Ground-state bootstrap of an anharmonic well in a magnetic field

A spinless particle of unit mass and charge moves in ℝ², with ħ = 1, in a uniform field B = 2 across the plane. H = ½(p − A)² + V, with A = ½B(−y, x) and
  V = −(x² + y²) + (x² + y²)² + 2x²y².
Bound the ground energy E₀ on both sides.

Bounds, including those on V and trial energies, are rounded outwards (lower ones down, upper ones up). Widths, growth factors and percentages come from the printed numbers, and keep two significant digits.

Expanded,
  H = 0.5p_x² + 0.5p_y² − xp_y + yp_x + x⁴ + 4x²y² + y⁴ − 0.5x² − 0.5y².
Means are averaged over the symmetries (x, y) → (−x, −y); y → −y with complex conjugation; (x, y) → (y, −x). The equations of motion are
  i[H, x] = p_x + y
  i[H, y] = p_y − x
  i[H, p_x] = p_y − 4x³ − 8xy² + x
  i[H, p_y] = −p_x − 8x²y − 4y³ + y
and stationarity gives
  O = xp_x: ⟨p_x²⟩ + ⟨xp_y⟩ + ⟨yp_x⟩ − 4⟨x⁴⟩ − 8⟨x²y²⟩ + ⟨x²⟩ = 0
  O = yp_y: ⟨p_y²⟩ − ⟨xp_y⟩ − ⟨yp_x⟩ − 8⟨x²y²⟩ − 4⟨y⁴⟩ + ⟨y²⟩ = 0
No operator lowers the ground energy, so ⟨O†[H, O]⟩ ≥ 0:
  O = x − iy: −⟨xp_y⟩ + ⟨yp_x⟩ + ⟨x²⟩ + ⟨y²⟩ + 1 ≥ 0
  O = p_x + ip_y: −⟨p_x²⟩ − ⟨p_y²⟩ + 4⟨x³p_y⟩ − 8⟨x²yp_x⟩ + 8⟨xy²p_y⟩ − 4⟨y³p_x⟩ − ⟨xp_y⟩ + ⟨yp_x⟩ + 10⟨x²⟩ + 10⟨y²⟩ − 1 ≥ 0
  O = p_x − ip_y: ⟨p_x²⟩ + ⟨p_y²⟩ − 4⟨x³p_y⟩ + 8⟨x²yp_x⟩ − 8⟨xy²p_y⟩ + 4⟨y³p_x⟩ + ⟨xp_y⟩ − ⟨yp_x⟩ + 10⟨x²⟩ + 10⟨y²⟩ − 1 ≥ 0
  O = p_x − ix: −⟨p_x²⟩ + ⟨xp_y⟩ − ⟨yp_x⟩ − 4⟨x⁴⟩ − 8⟨x²y²⟩ + 7⟨x²⟩ + 4⟨y²⟩ ≥ 0
  O = p_y − iy: −⟨p_y²⟩ + ⟨xp_y⟩ − ⟨yp_x⟩ − 8⟨x²y²⟩ − 4⟨y⁴⟩ + 4⟨x²⟩ + 7⟨y²⟩ ≥ 0
Products of x and p are Weyl-ordered.

The lowest Landau level and V ≥ −0.251, which a sum of squares proves, give E₀ ≥ 0.749. With mixed moments, H equals 0.8 + 2.016x²y² + Σ v†Gv, where the positive pivots of G's Gaussian elimination show that it is a sum of squares:
  v = (y², x², 1), G = [1, 0.992, −0.7265; 0.992, 1, −0.7265; −0.7265, −0.7265, 0.576], pivots ≈ 1.0, 0.016, 0.046
    v†Gv = x⁴ + 1.984x²y² + y⁴ − 1.453x² − 1.453y² + 0.576
  v = (p_y, ip_x, iy, x), G = [0.5, −0.362, −0.688, −0.5; −0.362, 0.5, 0.5, 0.688; −0.688, 0.5, 0.953, 0.69; −0.5, 0.688, 0.69, 0.953], pivots ≈ 0.50, 0.24, 0.0063, 0.0062
    v†Gv = 0.5p_x² + 0.5p_y² − xp_y + yp_x + 0.953x² + 0.953y² − 1.376
So E₀ ≥ 0.8.

By themselves, squares O†O with O above weight 2 add nothing, since their leading terms can't cancel. They count in the rows that impose both ⟨O†O⟩ ≥ 0 and ⟨O†[H, O]⟩ ≥ 0. The weights are 1 for x and y and 2 for each momentum. The table has the least and greatest ⟨H⟩ that the constraints allow, for all O up to a weight, from exactly checked semidefinite duals. The width between them is relative to E₀ − min V ≈ 1.59.

constraints | free moments | lower | upper | width | seconds
squares only | 5 | 0.85 | none | — | 0.02
both, weight 2 | 5 | 0.85 | 1.93 | 0.68 | 0.05
both, weight 3 | 10 | 1.3286 | 1.423 | 0.059 | 0.07
both, weight 4 | 16 | 1.336219 | 1.3380 | 0.0011 | 0.2
both, weight 5 | 25 | 1.33629212 | 1.3362976 | 3.4×10⁻⁶ | 0.5
both, weight 6 | 35 | 1.33629252 | 1.33629256 | 2.5×10⁻⁸ | 2

A trial state with 46 oscillator states a mode gives E₀ ≤ 1.33629253. With constraints left out at weight 4, each bound's distance from the opposite end of the best interval, [1.33629252, 1.33629253], grows by the factor in brackets:

restriction | lower | upper
momenta appear in no product | 1.302 (×470) | 1.93 (×350)
no product of two momenta | 1.33587 (×5.7) | 1.3385 (×1.3)
no O above weight 2 mixes variables | 1.303 (×450) | 1.45 (×67)
⟨O†[H, O]⟩ ≥ 0 only to weight 3, stationarity kept | 1.3286 (×100) | 1.423 (×51)
⟨O†O⟩ only to weight 3 | 1.3299 (×87) | 1.375 (×23)

With ⟨H⟩ at most the trial state's energy, the constraints bound other means, beside uncertified values.

mean of | certified at weight 4 | an optimum with squares only
L = xp_y − yp_x | [0.00189, 0.00222] | 0 within 10⁻⁴
x² + y² | [0.52675, 0.52706] | 0.73
(x² + y²)² | [0.50436, 0.50473] | 0.53

The trial states (x + iy)ᵐ exp(−(x² + y²)/4v) have energies
  m = 0: 0.25/v − v + 10v² ≤ 1.375 at v = 0.25
  m = 1: 0.5/v − 1 − 2v + 30v² ≤ 2.284 at v = 0.21
At B = 0, weight 4 and a trial state put the ground energy in [1.060796, 1.060861], so the diamagnetic shift is in [0.2754315, 0.2754966]. Keeping the zero-field state adds B²⟨x² + y²⟩/8 ≈ 0.2904, which is 5.4% above the shift's upper bound. In other fields, at weight 4:

B | E₀ | ⟨xp_y − yp_x⟩
1 | [1.1322, 1.1347] | [0.0002, 0.0024]
3 | [1.6469, 1.6481] | [0.0022, 0.0041]
4 | [2.03314, 2.03388] | [0.0029, 0.0047]